Handy–Bessis bounds for the asymmetric double well 2x⁶ − x⁴ + 0.1x³ − 0.1x²

A particle on the whole line has H = ½p² + V, with V = 2x⁶ − x⁴ + 0.1x³ − 0.1x² and ħ = m = 1. V has a local minimum of −0.0975 at x ≈ −0.642; a local minimum of −0.0512 at x ≈ 0.583; a local maximum of 0 at x = 0. Bound the lowest level, E₀.

Bounds, including derived ones, are rounded outwards (lower ones down, upper ones up). Widths come from the printed numbers.

The lowest state has no node, so μₜ = ∫xᵗψ dx are the moments of a positive measure. For a test function h, (H − E)h = R with
  R = −0.5h″ + (2x⁶ − x⁴ + 0.1x³ − 0.1x² − E)h.
At E = E₀, ∫Rψ dx = 0. Taking h = xᵗ gives
  2μₜ₊₆ − μₜ₊₄ + 0.1μₜ₊₃ − 0.1μₜ₊₂ − Eμₜ − 0.5t(t − 1)μₜ₋₂ = 0
With μ₀ = 1, in terms of E, μ₁, μ₂, μ₃, μ₄ and μ₅,
  μ₆ = 0.5E + 0.05μ₂ − 0.05μ₃ + 0.5μ₄
  μ₇ = 0.5Eμ₁ + 0.05μ₃ − 0.05μ₄ + 0.5μ₅
  μ₈ = 0.5 + 0.25E + 0.025μ₂ + 0.5Eμ₂ − 0.025μ₃ + 0.3μ₄ − 0.05μ₅
  μ₉ = (−10E + 600μ₁ + 100Eμ₁ − μ₂ + 11μ₃ + 200Eμ₃ − 20μ₄ + 120μ₅)/400

Their Hankel matrix must be positive. For instance,
  μ₄μ₆ − μ₅² = 0.5Eμ₄ + 0.05μ₂μ₄ − 0.05μ₃μ₄ + 0.5μ₄² − μ₅² ≥ 0
Where that fails, some h has R > 0, which the integral above forbids at E₀. At E = 0.3,
  h = x⁴ − 7x² + 13
  h″ = 12x² − 14
  R = 2x¹⁰ − 15x⁸ + 0.1x⁷ + 32.9x⁶ − 0.7x⁵ − 12.6x⁴ + 1.3x³ − 5.2x² + 3.1
R is positive, with minimum 0.23 at x ≈ −0.724. As h > 0 too, the local energy E + R/h exceeds E, and E₀ > 0.3 (Barta).
At E = 0.9,
  h = x⁶ − 13x⁴ + 56x² − 63
  h″ = 30x⁴ − 156x² + 112
  R = 2x¹² − 27x¹⁰ + 0.1x⁹ + 124.9x⁸ − 1.3x⁷ − 181.6x⁶ + 5.6x⁵ + 54.1x⁴ − 6.3x³ + 33.9x² + 0.7
R is positive, with minimum 0.70 at x = 0. Here h changes sign at x ≈ ±1.31. Kept only where h < 0, so that hR < 0, the test function is a trial state of energy below E, so E₀ < 0.9.
The table has the best bounds found as more moments are used, each with an exactly checked h. Diagonalization guides the search for E. The interval's width is relative to the first excitation energy, E₁ − E₀ ≈ 1.94.

moments up to | matrix size | E₀ | width | seconds
x⁶ | 4 | ≥ −0.11 | — | 0.02
x⁸ | 5 | ≥ −0.11 | — | 0.03
x¹⁰ | 6 | ≥ 0.40 | — | 0.04
x¹² | 7 | [0.55, 0.86] | 0.16 | 0.04
x¹⁴ | 8 | [0.55, 0.691] | 0.073 | 0.05
x¹⁶ | 9 | [0.59, 0.687] | 0.050 | 0.07
x²⁰ | 11 | [0.636, 0.6489] | 0.0066 | 0.09
x²⁴ | 13 | [0.64601, 0.6485] | 0.0013 | 0.1
x²⁸ | 15 | [0.64613, 0.64655] | 2.2×10⁻⁴ | 0.2
x³² | 17 | [0.646386, 0.646423] | 1.9×10⁻⁵ | 0.2
x⁴⁰ | 21 | [0.6464050, 0.64640639] | 7.2×10⁻⁷ | 0.4

Any positive factor may multiply both the measure and the test function, which changes the recursion. With moments up to x¹⁴, and factors scaled to the diagonalized state's size:

factor | E₀ | width
exp(−0.4x²) | [0.58, 0.73] | 0.077
exp(−x²) | [0.632, 0.75] | 0.061
exp(−3x²) | [0.623, 0.76] | 0.071
exp(−0.3x⁴) | [0.623, 0.72] | 0.050
exp(−0.8x⁴) | ≤ 0.664 | —
exp(−2x⁴) | ≤ 0.82 | —

With the factor exp(−0.3x⁴),
  R = −0.5h″ + 1.2x³h′ + (1.28x⁶ − x⁴ + 0.1x³ + 1.7x² − E)h
  1.28μₜ₊₆ − μₜ₊₄ + 0.1μₜ₊₃ + 0.1(12t + 17)μₜ₊₂ − Eμₜ − 0.5t(t − 1)μₜ₋₂ = 0
At E = 0.61,
  h = x⁸ − 5x⁶ + 12x⁴ + 0.4x³ − 28x² − x + 45.8
  h′ = 8x⁷ − 30x⁵ + 48x³ + 1.2x² − 56x − 1
  h″ = 56x⁶ − 150x⁴ + 144x² + 2.4x − 56
  R = 1.28x¹⁴ − 7.4x¹² + 0.1x¹¹ + 31.66x¹⁰ + 0.012x⁹ − 92.95x⁸ − 0.48x⁷ + 139.714x⁶ + 0.32x⁵ − 93.02x⁴ + 1.436x³ + 22.94x² − 0.59x + 0.062
R is positive, with minimum 0.058 at x ≈ 0.0129. Also h > 0, so E₀ > 0.61.
At E = 1.2,
  h = x² − 2
  h′ = 2x
  h″ = 2
  R = 1.28x⁸ − 3.56x⁶ + 0.1x⁵ + 6.1x⁴ − 0.2x³ − 4.6x² + 1.4
R is positive, with minimum 0.17 at x ≈ 0.792. Here h changes sign at x ≈ ±1.41, so E₀ < 1.2.

moments up to | E₀ with this factor | width | seconds
x⁶ | ≥ −0.01 | — | 0.02
x⁸ | [−0.01, 1.03] | 0.54 | 0.02
x¹⁰ | [0.51, 1.03] | 0.27 | 0.03
x¹² | [0.51, 0.72] | 0.11 | 0.03
x¹⁴ | [0.623, 0.72] | 0.050 | 0.04
x¹⁶ | [0.623, 0.654] | 0.016 | 0.05
x²⁰ | [0.6443, 0.6471] | 0.0014 | 0.08
x²⁴ | [0.64619, 0.64648] | 1.5×10⁻⁴ | 0.1
x²⁸ | [0.646387, 0.646412] | 1.3×10⁻⁵ | 0.2
x³² | [0.6464043, 0.64640654] | 1.2×10⁻⁶ | 0.3
x⁴⁰ | [0.64640603, 0.64640605] | 1.0×10⁻⁸ | 0.5

Perturbation theory about the oscillator 2x², whose lowest state is exp(−x²), multiplies that state by 1 + h₁ + h₂ + …, with
  h₁ = (−12x + 117x² − 8x³ − 90x⁴ − 80x⁶)/480
  h₂ = (86688x + 2202165x² + 51240x³ + 1500051x⁴ + 46368x⁵ + 679588x⁶ + 35040x⁷ + 303660x⁸ + 8960x⁹ + 181440x¹⁰ + 44800x¹²)/3225600
Its partial sums, of the terms as rounded, compare with the best bounds on E₀ as follows.

order | energy term | sum | (sum − nearer bound)/(E₁ − E₀)
0 and 1 | 121/160 ≈ 0.756 | 0.756 | 0.056
2 | −6991/10240 ≈ −0.683 | 0.073 | −0.30
3 | ≈ 8.192 | 8.265 | 3.9
4 | ≈ −182.800 | −174.535 | −90

Let E* be the lowest level for V = 2x⁶ − 0.5x⁴ + 0.1x³ − 0.1x². With test functions exp(−0.3x⁴) h,
  R = −0.5h″ + 1.2x³h′ + (1.28x⁶ − 0.5x⁴ + 0.1x³ + 1.7x² − E)h
  1.28μₜ₊₆ − 0.5μₜ₊₄ + 0.1μₜ₊₃ + 0.1(12t + 17)μₜ₊₂ − Eμₜ − 0.5t(t − 1)μₜ₋₂ = 0
  μ₆ = (50E − 85μ₂ − 5μ₃ + 25μ₄)/64
  μ₇ = (50Eμ₁ − 145μ₃ − 5μ₄ + 25μ₅)/64
  μ₈ = (3200 + 1250E − 2125μ₂ + 3200Eμ₂ − 125μ₃ − 12495μ₄ − 320μ₅)/4096
At E = 0.55,
  h = x⁴ − 5x² + 9
  h′ = 4x³ − 10x
  h″ = 12x² − 10
  R = 1.28x¹⁰ − 6.9x⁸ + 0.1x⁷ + 20.52x⁶ − 0.5x⁵ − 25.55x⁴ + 0.9x³ + 12.05x² + 0.05
R is positive, with minimum 0.050 at x = 0. Also h > 0, so E* > 0.55.
At E = 0.8,
  h = x⁶ − 5x⁴ − 0.2x³ + 15x² + 0.6x − 21
  h′ = 6x⁵ − 20x³ − 0.6x² + 30x + 0.6
  h″ = 30x⁴ − 60x² − 1.2x + 30
  R = 1.28x¹² − 6.9x¹⁰ − 0.156x⁹ + 30.6x⁸ + 0.368x⁷ − 67.7x⁶ + 0.14x⁵ + 61.06x⁴ − 0.2x³ − 17.7x² + 0.12x + 1.8
R is positive, with minimum 0.17 at x ≈ −0.458. Here h changes sign at x ≈ −1.56 and 1.54, so E* < 0.8.
Moments up to x⁴⁰ put E* in [0.72122215, 0.72122217], and E* − E₀ in [0.07481610, 0.07481614].